Building the Kantorovich potential of four electrons on 9 sites of a kagome lattice

A finite lattice model has four electrons, at most one per site. Along two unit vectors at 60°, the sites are A (3,0), B (1,1), C (2,1), D (3,1), E (1,2), F (3,2), G (0,3), H (1,3), J (2,3):

     A
  B C D
   E   F
  G H J

The Coulomb pair energy 120/r is rounded to w = 120, 69, 60, 45, 40 at squared distances r² = 1, 3, 4, 7, 9. The mean occupations are ρ = A 0.2, B 0.3, C 0.2, D 0.6, E 0.4, F 0.6, G 0.7, H 0.7, J 0.3. A plan is a mixture of configurations (lists of occupied sites) with these means, and V is the least mean repulsion of any plan. No quantum state with these occupations has less.

The pair energies are
   B   C   D   E   F   G   H   J
A 69 120 120  60  60  40  45  45
B    120  60 120  45  69  60  45
C        120 120  69  60  69  60
D             69 120  45  60  69
E                 60 120 120  69
F                     45  69 120
G                        120  60
H                            120

Given any potential u on the sites, call a configuration's repulsion minus its sum of u its net energy. If c is the lowest of the 126 net energies, averaging gives V ≥ c + Σ u_i ρ_i. Start from u = 0. The lowest configurations are ABFG, ABGJ, so V ≥ c = 69 + 60 + 40 + 45 + 69 + 45 = 328.

If every lowest configuration has at most k electrons in a set S, but ρ(S) > k, raising u on S by δ gains δ(ρ(S) − k), until a fuller configuration ties. Each step scans many sets for an S with a large gain. It lists the configurations that are lowest, then one that ties with them soonest and its present net energy.
1. S = CDEFGH has ρ = 3.2 but gets at most 2 from ABFG, ABGJ. AFGH has 3 there, at 379, so δ = 51. Now u = (0, 0, 51, 51, 51, 51, 51, 51, 0), c = 226, V ≥ 389.2.
2. S = DEH has ρ = 1.7 but gets at most 1 from ABFG, AFGH. DEFG has 2 there, at 459 − 51 − 51 − 51 − 51 = 255, so δ = 29. Now u = (0, 0, 51, 80, 80, 51, 51, 80, 0), c = 197, V ≥ 409.5.
3. S = J has ρ = 0.3 but gets none from AFGH, DEFG, DFGH. BDGJ has 1 there, at 348 − 80 − 51 = 217, so δ = 20. Now u = (0, 0, 51, 80, 80, 51, 51, 80, 20), c = 197, V ≥ 415.5.
4. S = BEH has ρ = 1.4 but gets 1 from AFGH, BDGJ, DEFG, DFGH. AEFH has 2 there, at 414 − 80 − 51 − 80 = 203, so δ = 6. Now u = (0, 6, 51, 80, 86, 51, 51, 86, 20), c = 191, V ≥ 417.9.
5. S = CDEHJ has ρ = 2.2 but gets at most 2 from AEFH, AFGH, BDFH, BDGH, BDGJ, DEFG, DFGH. DEFH has 3 there, at 498 − 80 − 86 − 51 − 86 = 195, so δ = 4. Now u = (0, 6, 55, 84, 90, 51, 51, 90, 24), c = 183, V ≥ 418.7.
6. S = C has ρ = 0.2 but gets none from AEFH, BDFH, BDGH, BDGJ, DEFG, DEFH, DEGJ, DFGH. CFGH has 1 there, at 432 − 55 − 51 − 51 − 90 = 185, so δ = 2. Now u = (0, 6, 57, 84, 90, 51, 51, 90, 24), c = 183, V ≥ 419.1.

The lowest configurations can now be mixed into ρ, and such a plan attains the bound:
probability | configuration | repulsion | sum of u
0.2 | AEFH | 60 + 60 + 45 + 60 + 120 + 69 = 414 | 231
0.2 | CFGH | 69 + 60 + 69 + 45 + 69 + 120 = 432 | 249
0.2 | DEGJ | 69 + 45 + 69 + 120 + 69 + 60 = 432 | 249
0.1 | BDFH | 60 + 45 + 60 + 120 + 60 + 69 = 414 | 231
0.1 | BDGH | 60 + 69 + 60 + 45 + 60 + 120 = 414 | 231
0.1 | BDGJ | 60 + 69 + 45 + 45 + 69 + 60 = 348 | 165
0.1 | DFGH | 120 + 45 + 60 + 45 + 69 + 120 = 459 | 276
Hence V = 0.2·414 + 0.2·432 + 0.2·432 + 0.1·414 + 0.1·414 + 0.1·348 + 0.1·459 = 419.1, which is 128.66 below the mean field, Σ_{i<j} w_ij ρ_i ρ_j = 547.76. Relative to that 128.66, the gap was 71% initially, 23% after step 1, 2.8% after step 3 and 0.31% after step 5.